Bounds on the addition energy of a sawtooth ring of 5 triangles in the Hubbard model

The 10 sites have one orbital each, and the 15 bonds are 1–2–3–4–5, 1–5, 1–6, 1–7, 2–6, 2–8, 3–8, 3–9, 4–9, 4–10, 5–7 and 5–10. The Hamiltonian is H = −t Σ hᵢⱼ + Σ εᵢnᵢ + U Σ nᵢ↑nᵢ↓, where hᵢⱼ = Σσ (c†ᵢσ cⱼσ + h.c.) hops along a bond. Here t = −1 and U = 3, so energies are in units of |t|. The site energy εᵢ is 1 on sites 1, 2, 3, 4 and 5, and 0 elsewhere.

E(N) is the lowest energy of this finite lattice model with N electrons and any spin. We bound Δ = E(7) + E(5) − 2E(6).

Bounds are rounded outwards (lower ones down, upper ones up, after a tiny safety margin that can shift even round values). Differences and percentages come from the printed numbers.

The one-electron levels are −1 (five times), 0.382 (twice), 2.618 (twice) and 4, so six free electrons leave an open shell, with six in the five orbitals at −1.

energy | N = 5 | N = 6 | N = 7 | second difference
free electrons | −5.000 | −6.000 | −7.000 | 0.000
least interaction energy | 0 | 0 | 0 | 0
best determinant found (upper bounds) | −4.999 | −4.937 | −4.859 | 0.016
Lanczos vector (upper bounds) | −4.999 | −5.206 | −5.277 | 0.136

The Lanczos vectors have spins 5/2, 0 and 1/2. To prove Δ > 0, lower bounds on E(5) and E(7) must add up to more than 2×(−5.206) = −10.412. For each N we minimize ⟨H⟩ over moments for which ⟨A†B⟩ is a positive semidefinite matrix and ⟨A†(Σnᵢ − N)⟩ = 0, averaging over the 10 permutations of the sites that preserve H, and verify the dual solution in interval arithmetic. For N = 5 and 7 every multiplet has a member with total Sᶻ = ½, so that is fixed too. Rung 0 draws A and B from 1, cᵢσ, nᵢ, nᵢ↑nᵢ↓, cᵢ↑cᵢ↓ and the spins Sᵢ, and each later rung adds a family, all together with adjoints, spin-rotated images and i ↔ j.

rung | added | most moments | seconds | E(5) ≥ | E(6) ≥ | E(7) ≥ | Δ ≥ | Δ ≤
0 | – | 85 | 0.1 | −5.001 | −6.001 | −7.001 | −1.590 | 1.726
1 | nᵢ↓cᵢ↑ on the 10 sites | 119 | 0.1 | −5.001 | −6.001 | −6.545 | −1.134 | 1.726
2 | Sᶻᵢcⱼ↑ + S⁻ᵢcⱼ↓ on the 15 bonds | 312 | 0.6 | −5.001 | −5.716 | −5.825 | −0.414 | 1.156
3 | Sᶻᵢcₖ↑ + S⁻ᵢcₖ↓ on the 20 pairs i, k two bonds apart | 810 | 3.6 | −5.001 | −5.532 | −5.630 | −0.219 | 0.788
4 | c†ⱼ↓cᵢ↑cᵢ↓ on the 15 bonds | 1262 | 8.3 | −5.001 | −5.508 | −5.609 | −0.198 | 0.740
5 | c†c and cc on all 45 pairs (the D, Q and G conditions) | 1845 | 23 | −5.001 | −5.406 | −5.495 | −0.084 | 0.536
6 | nᵢcⱼ↑ on the 15 bonds | 2363 | 37 | −5.001 | −5.383 | −5.473 | −0.062 | 0.490

No rung decides the sign of Δ, which the trial states put at 0.136. The last brackets on the three energies are 0.002, 0.177 and 0.196 wide, which makes that on Δ 0.552 wide, or 406% of the trial states' |Δ|.

Rung 6 gives these bounds when it is told less about the sector.

rung 6 with | E(5) ≥ | E(6) ≥ | E(7) ≥ | Δ ≥ | Δ ≤
no condition on Sᶻ | −5.001 | −5.383 | −5.487 | −0.076 | 0.490
only ⟨Σnᵢ⟩ = N | −5.001 | −5.387 | −5.489 | −0.078 | 0.498

These are some of the last rung's uncertified moments, with the symmetry-averaged trial states' in brackets.

moment | N = 5 | N = 6 | N = 7
⟨n₁⟩ | 0.440 (0.440) | 0.520 (0.519) | 0.627 (0.630)
⟨n₆⟩ | 0.560 (0.560) | 0.680 (0.681) | 0.773 (0.770)
Σ⟨nᵢ↑nᵢ↓⟩ | 0.000 (0.000) | 0.080 (0.116) | 0.228 (0.303)

Around other electron numbers, rung 6 gives:

N | E(N) ≥ | E(N) ≤ | Δ ≥ | trial Δ | Δ ≤
2 | −2.001 | −1.999 | – | – | –
3 | −3.001 | −2.999 | −0.004 | 0.000 | 0.004
4 | −4.001 | −3.999 | −0.004 | 0.000 | 0.004
5 | −5.001 | −4.999 | 0.614 | 0.793 | 0.797
6 | −5.383 | −5.206 | −0.062 | 0.136 | 0.490
7 | −5.473 | −5.277 | −0.053 | 0.389 | 0.781
8 | −5.224 | −4.959 | −0.185 | 0.230 | 0.760
9 | −4.630 | −4.411 | −0.240 | 0.145 | 0.583
10 | −3.838 | −3.718 | – | – | –